Contact forces on a line: energy bounds for AAABC with masses 2 : 1 : 1

Particles on a continuous line, at zero total momentum, have H = Σpᵢ²/2mᵢ − Σgᵢⱼ δ(xᵢ − xⱼ), with ħ = 1, masses m_A = 2, m_B = 1 and m_C = 1, and couplings g_AA = 2, g_AB = 2, g_AC = 1 and g_BC = 2. Like particles are bosons. Bound the bottom E of the spectrum of AAABC, and test its stability.

Bounds given as decimals are rounded outwards (lower ones down, upper ones up), and decimal values of ε down. Percentages come from the printed numbers.

Pairs. If the kinetic energy is shared out as Σaᵢⱼpᵢⱼ², with pᵢⱼ conjugate to xᵢ − xⱼ, each attractive pair contributes at least −g²/4a. With μ the reduced mass, the naive a = 1/(8μ) drops the pairs' overall motion, and Hall and Post's a = (mᵢ + mⱼ)/(2μΣm) does not. Their optimized version also mixes spectators' momenta into each pᵢⱼ (particles are numbered alphabetically). Percentages are gaps to the best upper bound, relative to its size.
The attractive pairs AA, AB, AC and BC get a = (1/8, 3/16, 3/16, 1/4) and E ≥ 3 × (−8) + 3 × (−16/3) + 3 × (−4/3) − 4 = −48 (113%), or a = (1/4, 9/32, 9/32, 1/4) and E ≥ 3 × (−4) + 3 × (−32/9) + 3 × (−8/9) − 4 = −88/3 (30%). With p₁₂ = (p₁ − p₂)/2, p₁₄ = (p₁ − p₄)/2 + (3/22)(p₂ + p₃) + (1/11)p₅, p₁₅ = (p₁ − p₅)/2 + (1/4)(p₂ + p₃) + (7/32)p₄ and p₄₅ = (p₄ − p₅)/2 + (5/36)(p₁ + p₂ + p₃), the shares can be a = (0.26335, 0.30556, 0.19324, 0.38042), rounded down, and E ≥ −27.72 (23%).

Orderings. Cut space into the orderings of the particles, and split each contact's g into shares y and y′ for the two orderings that meet there. In one ordering, give the particles numbers u that step up by y from left to right. Completing the squares |∂ᵢΨ + 2mᵢuᵢΨ|², with Σmu shifted to 0, absorbs those shares and leaves the energy ε = −2[Σmu² − (Σmu)²/Σm], so E ≥ min ε. One choice is y = g/2. Another is Barta's, 2mᵢuᵢ = −∂ᵢ ln ψ for ψ = exp(−Σκᵢⱼ|xᵢ − xⱼ|) with κ = μg, and then ε is ψ's local energy. Mirror images are counted together.
Here κ = 2 (AA), 4/3 (AB), 2/3 (AC) and 1 (BC).
ordering | ε for y = g/2 | 2mu from ψ | its ε
AAABC | −111/4 | −6, −2, 2, 3, 3 | −20
AAACB | −21 | −6, −2, 2, 1, 5 | −24
AABAC | −431/16 | −6, −2, 1/3, 14/3, 3 | −20
AABCA | −30 | −6, −2, 1/3, 5/3, 6 | −184/9
AACAB | −239/16 | −6, −2, −1/3, 10/3, 5 | −76/3
AACBA | −111/4 | −6, −2, −1/3, 7/3, 6 | −196/9
ABAAC | −415/16 | −6, −7/3, 2/3, 14/3, 3 | −196/9
ABACA | −335/16 | −6, −7/3, 2/3, 5/3, 6 | −200/9
ACAAB | −255/16 | −6, −5/3, −2/3, 10/3, 5 | −232/9
BAAAC | −327/16 | −5, −10/3, 2/3, 14/3, 3 | −76/3
Halving is limited by AABCA, where u = (0, 1, 2, 3, 7/2) and E ≥ −2[79/2 − 14²/8] = −30 (33%). Barta's choice is limited by ACAAB, and gives E ≥ −232/9 (14%).

Best shares. Maximizing min ε, with y + y′ ≥ g at each contact, is a convex problem, whose solution is rounded here. The last column compares its multipliers with the orderings' probabilities in the best one-term trial state, each rounded so that they add up to 1.
ordering | y | ε | probability
AAABC | 1, 1, 1.063, 0.278 | −22.63 | 0.141 / 0.152
AAACB | 1, 1, 0.11, 1.722 | −22.62 | 0.108 / 0.104
AABAC | 1, 0.848, 0.937, 0.429 | −22.63 | 0.115 / 0.121
AABCA | 1, 0.78, 0.759, 0.571 | −22.62 | 0.061 / 0.063
AACAB | 1, 0.397, 0.89, 1.465 | −22.63 | 0.081 / 0.077
AACBA | 1, 0.327, 1.241, 0.535 | −22.62 | 0.058 / 0.060
ABAAC | 0.62, 1.152, 1, 0.386 | −22.63 | 0.118 / 0.121
ABACA | 0.563, 1.22, 0.673, 0.614 | −22.64 | 0.062 / 0.063
ACAAB | 0.666, 0.603, 1, 1.437 | −22.63 | 0.087 / 0.082
BAAAC | 1.38, 1, 1, 0.334 | −22.62 | 0.169 / 0.157
So E ≥ −22.64, and with six decimals in y, E ≥ −22.622 (0.20%, 0.09 s).

Upper bounds. The state exp(−Σ c × gap between neighbours) is continuous if each rate c depends only on the two groups that the gap separates, and an ordering then has weight Π1/c, as does its mirror image.
Barta's ψ has c = 6 (A|AABC), 5 (B|AAAC), 3 (C|AAAB), 8 (AA|ABC), 25/3 (AB|AAC), 23/3 (AC|AAB) and 6 (BC|AAA), and the weighted mean of its ε gives E ≤ −22.49. Rates (6.1, 4.7, 3.2, 8.2, 8.2, 7.7, 6.1) give −22.558, and a sum of six such terms gives −22.576 (2.0 s).

Result. The same method bounds the fragments, whose energies are the break-up thresholds. For the whole cluster, −22.622 ≤ E ≤ −22.576. The thresholds obey E(AAAB) ≥ −16.592, E(AAAC) ≥ −10.610, E(AABC) ≥ −10.004 and E(AAA) + E(BC) ≥ −9.000, and the rest are no lower than the last, so AAABC is stable by at least 5.9.